Exactly solvable pieces for the spin-1 Heisenberg model on a 3/8-depleted square lattice, J = (1, 1/2, 1/2)

Spins 1 sit on an infinite square lattice with 3/8 of its sites removed. Its 2D cell has five sites (A, B, C, D1, D2), and B(−1,0) is B shifted by (−1,0) cells. Each cell's six bonds form three symmetry classes:
class 1, J₁ = 1: A–B, A–B(−1,0) (making chains)
class 2, J₂ = 1/2: C–D1, C–D2(0,1) (making three-site paths)
class 3, J₃ = 1/2: A–D1, A–D2 (making three-site paths)
H = Σ J Sᵢ·Sⱼ counts each bond once, with ħ = 1. Bound the ground-state energy per site, e.

Decimal bounds are rounded outwards (lower ones down, upper ones up). Gaps and percentages come from the printed numbers.

Let cₖ be the mean of ⟨S·S⟩ over class k. The classes have 2/5, 2/5 and 2/5 bonds per site, so e = (2/5)c₁ + (1/5)c₂ + (1/5)c₃. An operator inequality on a small piece, averaged over its symmetry copies, constrains c₁, c₂ and c₃ in any state. Minimizing e under such constraints gives a lower bound. A piece's sites are numbered as listed, and a sum of spins shares its letter with its quantum number.

Single bonds allow −2 ≤ c₁, c₂, c₃ ≤ 1, so e ≥ −8/5, with the optimum c = (−2, −2, −2).

Stars.
(a) On the two-arm star {C, D1, D2(0,1)}, K = S₂+S₃ and T = S₁+K give S₁·K = (1/2)T(T+1) − (1/2)K(K+1) − 1, with minimum −3 at (K, T) = (2, 1) (next −2 at (1, 0), then −1 at (1, 1) and (2, 2)). Its two bonds of class 2 give 2c₂ ≥ −3, which the last optimum's −4 violates.
(b) On the three-arm star {A, B, D1, B(−1,0)}, K = S₂+S₃+S₄ and T = S₁+K give S₁·K = (1/2)T(T+1) − (1/2)K(K+1) − 1, with minimum −4 at (K, T) = (3, 2) (next −3 at (2, 1), then −2 at (1, 0)). Its bonds 1–2, 1–4 (class 1) and 1–3 (class 3) give 2c₁ + c₃ ≥ −4, which the last optimum's −6 violates.
By (a) and (b), e = (1/10)(2c₂) + (1/5)(2c₁ + c₃) ≥ −3/10 − 4/5 = −11/10, now at c = (−3/2, −3/2, −1).

Trial states give upper bounds.
Put B, D1 and D2 down and A and C up in every cell. Then 2 of 2, 2 of 2 and 2 of 2 bonds are antiparallel, so c = (−1, −1, −1) and e ≤ −4/5 = −0.8.
On each antiparallel bond, with i up and j down, now apply exp(−2iθ SˣᵢSʸⱼ), and write s = sin θ, u = cos θ. These gates commute, and a partner of spin S shortens a site's mean spin by u^(2S). Summing 2S over a site's partners gives m = 8 (A) and 4 (B, C, D1, D2). With g = uᵐ⁻¹, a gated bond's ⟨S·S⟩ is multiplied by gᵢgⱼ + s(gᵢ + gⱼ):
  c₁ = −u¹⁰ − su³ − su⁷
  c₂ = −u⁶ − 2su³
  c₃ = −u¹⁰ − su³ − su⁷
At s = 0.19, c ≈ (−1.1789, −1.2552, −1.1789) and e ≤ −0.9583.
Or isolate the bond {A, B} and the two-arm star {C, D1, D2(0,1)}, repeated in every cell. Rotation-averaged ground states make all other bonds vanish. On {C, D1, D2(0,1)}, K = S₂+S₃ and T = S₁+K give (1/2)S₁·K = (1/4)T(T+1) − (1/4)K(K+1) − 1/2, with minimum −3/2 at (K, T) = (2, 1). So e ≤ (−2 − 3/2)/5 = −7/10 = −0.7.

Each row keeps the pieces above it, except in the last column. Gaps run from the exact fractions above to the −0.9583 of the gated state, relative to its magnitude.
pieces added | inequalities kept for these pieces (the strongest for each left side) | e ≥ | gap | e ≥ from these and single bonds
single bonds | 6 | −1.6000 | 67% | −1.6000
stars | 7 | −1.1000 | 15% | −1.1000
Of the inequalities kept in all rows together, five aren't printed above, as no bound in the table needs them.

So −1.1000 ≤ e ≤ −0.9583. The gated state leaves slack 0.4896 in (a) and 0.4633 in (b). Multiplied by 1/10 and 1/5, that is 35% and 65% of the gap of 0.1417. With e ≤ −0.9583, the inequalities above force c₁ ≤ −0.645; −1.500 ≤ c₂ ≤ −0.791; c₃ ≤ 0.709.